Onsager's bound for 80 ions in an anisotropic harmonic trap

80 classical point ions move in three dimensions: 50 of kind A (charge q = 1) and 30 of kind B (charge q = 13). A pair at distance r has the energy qq′/r, and the trap gives each particle q(2x² + 3y² + 4z²)/2. Enclose the lowest energy E₀.

Bounds are rounded outwards (lower ones down, upper ones up), and the balanced spring constants down. Gaps come from the printed bounds.

Onsager's idea is to smear each charge over a ball of radius a. By Newton's theorem that can only lower the repulsions, and it adds the self-energy 3q²/(5a). The result is a charged fluid, whose energy is convex in its density, so it can't lie below the fluid's equilibrium.

The fluid. A uniform ellipsoid with charge Q = 440 cancels the trap if its semi-axes have the product 3Q/9 = 440/3 and its depolarizing factors are 2/9, 1/3 and 4/9. The semi-axes X, Y, Z = 7.11049, 5.15137, 4.00415 balance spring constants of 1.99999, 2.99999, 3.99998, just below the true ones, which keeps the bound valid. Its energy is 0.9Q² R_F(X², Y², Z²) = 174240 × 0.185500 ≈ 32321.5, with Carlson's elliptic integral.

Smearing also raises a particle's trap energy by (9/10)qa². The two costs are least at a³ = (1/3)q, when the ball has the fluid's density, and then total 0.9q²/a. The table uses the unrounded a.
kind | a | cost each | cost in all
A | 0.6934 | 1.29802 | 64.9
B | 1.6303 | 93.29432 | 2798.8
Subtracting 2863.7 gives E₀ ≥ 29457.8.

The best of 300 numerical descents gives 29457.8 ≤ E₀ ≤ 29487.9. Smearing adds 212.1 to each of its second moments Σqx², which the table compares with the fluid's.
axis | fluid's edge | farthest particle | fluid's moment | crystal's | smeared crystal's
x | 7.11 | 6.54 | 4449 | 4235 | 4447
y | 5.15 | 4.71 | 2335 | 2119 | 2331
z | 4.00 | 3.43 | 1411 | 1208 | 1420

Overlapping balls account for 13.9% of the gap (uncertified, from unrounded values): 10 AA pairs within 1.39, the closest at 1.11 (under 0.1%); 144 AB pairs within 2.32, the closest at 1.98 (1.1%) and 95 BB pairs within 3.26, the closest at 2.59 (12.8%). The rest is the smeared crystal's energy above the fluid's. Relative to the correlation energy, 2834, by which the crystal undercuts the 32321.5 of the fluid, the gap is 1.1%. Other shapes, each at its best size, do no better:
smearing | lower bound | gap
hollow spheres | 29314 | 6.1%
Gaussian clouds | 29360 | 4.5%
balls of one radius, 1.571 | 29388.7 | 3.5%

By the virial theorem the trap holds a third of E₀, so in any ground state its energy is between 9819.2 and 9829.3.